Lowest level of a polyomino of 14 squares with free, attractive and hard walls

· · A B C ·
· · · D E F
· G H I J ·
K L M N · ·

In the union of these 14 unit squares, a particle has the energy ∫|∇ψ|² + ∮αψ², so that ∂ψ/∂n + αψ = 0 on the boundary. Here α = ∞ (hard, ψ = 0) along the right of J and the right of F; α = −0.5 along the left of G, the right of N and the left of D; and α = 0 (free, or Neumann) on every other wall. Bound the lowest eigenvalue λ, in the continuum, and decide its sign. Also bound s = ∫ψ² over the walls with α = −0.5, for the normalized ground state.

Bounds are rounded outwards (lower ones down, upper ones up). Gaps and the bounds on s come from the printed numbers.

Along a straight run of squares, the energy per unit probability is at least the lowest level of an interval with the same length and end coefficients.

direction | runs | length | α at the ends | level ≥
along x | ABC | 3 | 0, 0 | 0
along x | DEF | 3 | −0.5, ∞ | −0.185
along x | GHIJ | 4 | −0.5, ∞ | −0.230
along x | KLMN | 4 | −0.5, 0 | −0.267
along y | A, F, K | 1 | 0, 0 | 0
along y | BDIN | 4 | 0, 0 | 0
along y | CEJ | 3 | 0, 0 | 0
along y | GL, HM | 2 | 0, 0 | 0

No square's two runs are cheaper than K's, so slicing gives λ ≥ −0.267.

From above, try a piecewise bilinear ψ with these corner values:

 ·  ·  5  5  4  4  ·
 ·  ·  5  6  4  2  0
 · 20 13  9  5  0  0
14 16 13 10  8  0  ·
14 13 12 11 14  ·  ·

Summed over A to N, ∫|∇ψ|² = (4 + 16 + 16 + 82 + 84 + 16 + 190 + 76 + 82 + 276 + 24 + 52 + 28 + 100)/6 = 523/3 and ∫ψ² = (994 + 820 + 448 + 1336 + 312 + 16 + 8740 + 4594 + 2344 + 516 + 7320 + 6586 + 4774 + 4204)/36 = 10751/9. The integral of ψ² is 1519/3 where α = −0.5. So λ ≤ −1419/21502 ≤ −0.06599.

Hersch's method gives each shared edge its own number p, and adds p∫ψ² over that edge to the energy on one side and −p∫ψ² on the other, which changes nothing in total. Each square then separates into intervals with these Robin coefficients at their ends (α at walls), and λ is at least the lowest square's level. The table gives each interval's two coefficients and its ground state, with rounded constants and coordinates measured within the square, and adds up the exact levels, each rounded down.

square | x ends: ground state | y ends: ground state | level ≥
A | (0, −0.11): cosh(0.338x) | (0, 0): 1 | −0.115
B | (0.11, 0.24): cos(0.580x − 0.19) | (−0.39, 0): cosh(0.668(1−y)) | 0.336 − 0.447 = −0.111
C | (−0.24, 0): cosh(0.510(1−x)) | (0.15, 0): cos(0.378(1−y)) | −0.261 + 0.142 = −0.119
D | (−0.5, 0.51): sinh(0.494(1−x) + 2.1) | (−0.18, 0.39): cos(0.361y + 0.46) | −0.245 + 0.130 = −0.115
E | (−0.51, 1.03): sinh(0.0672(1−x) + 0.065) | (0.05, −0.15): cosh(0.333y + 0.15) | −0.005 − 0.112 = −0.117
F | (−1.03, ∞): sinh(0.301(1−x)) | (0, 0): 1 | −0.091
G | (−0.5, 0.25): cosh(0.639(1−x) + 0.41) | (0.32, 0): cos(0.537(1−y)) | −0.409 + 0.288 = −0.121
H | (−0.25, 0.22): cosh(0.293(1−x) + 0.97) | (−0.03, 0): cosh(0.174(1−y)) | −0.086 − 0.031 = −0.117
I | (−0.22, 1.02): sin(0.672(1−x) + 0.58) | (−0.57, 0.18): cosh(0.750(1−y) + 0.24) | 0.451 − 0.564 = −0.113
J | (−1.02, ∞): sinh(0.245(1−x)) | (0, −0.05): cosh(0.225y) | −0.061 − 0.051 = −0.112
K | (0, −0.11): cosh(0.338x) | (0, 0): 1 | −0.115
L | (0.11, 0.14): cos(0.495x − 0.22) | (0, −0.32): cosh(0.598y) | 0.244 − 0.358 = −0.114
M | (−0.14, 0): cosh(0.383(1−x)) | (0, 0.03): cos(0.172y) | −0.147 + 0.029 = −0.118
N | (0, −0.5): cosh(0.772x) | (0, 0.57): cos(0.690y) | −0.596 + 0.476 = −0.120

Hence λ ≥ −0.121, set by G. Subdividing tightens this. Each row below uses the optimal p on its grid for the lower bound, and Rayleigh–Ritz with piecewise biquadratic functions for the upper one. The best trial state's kinetic energy is 0.157. Graded parts grow as 1:3:5:… from both ends.

parts per side | numbers p | functions | lower | upper | gap/kinetic energy | time
1 | 17 | 73 | −0.117 | −0.087 | 19% | 7 ms
2 equal | 90 | 259 | −0.103 | −0.090 | 8.3% | 20 ms
4 graded | 404 | 967 | −0.0962 | −0.0921 | 2.6% | 40 ms
8 graded | 1704 | 3727 | −0.0939 | −0.0925 | 0.89% | 0.1 s
16 graded | 6992 | 14623 | −0.09308 | −0.09267 | 0.26% | 0.7 s

The attraction pulls λ below zero, which the bilinear trial state is the first to prove.

If α = −0.5 is changed to β, the old ground state shows that the new level is at most −0.09267 + (β + 0.5)s.

β | lower | upper | hence
−0.75 | −0.24307 | −0.24212 | s ≤ 0.602
−0.55 | −0.11914 | −0.11844 | s ≤ 0.530
−0.45 | −0.06916 | −0.06853 | s ≥ 0.470
−0.25 | 0.01292 | 0.01348 | s ≥ 0.422

The best biquadratic trial state has s = 0.499, with 59.2% along the left of G, 30.3% along the right of N and 10.5% along the left of D.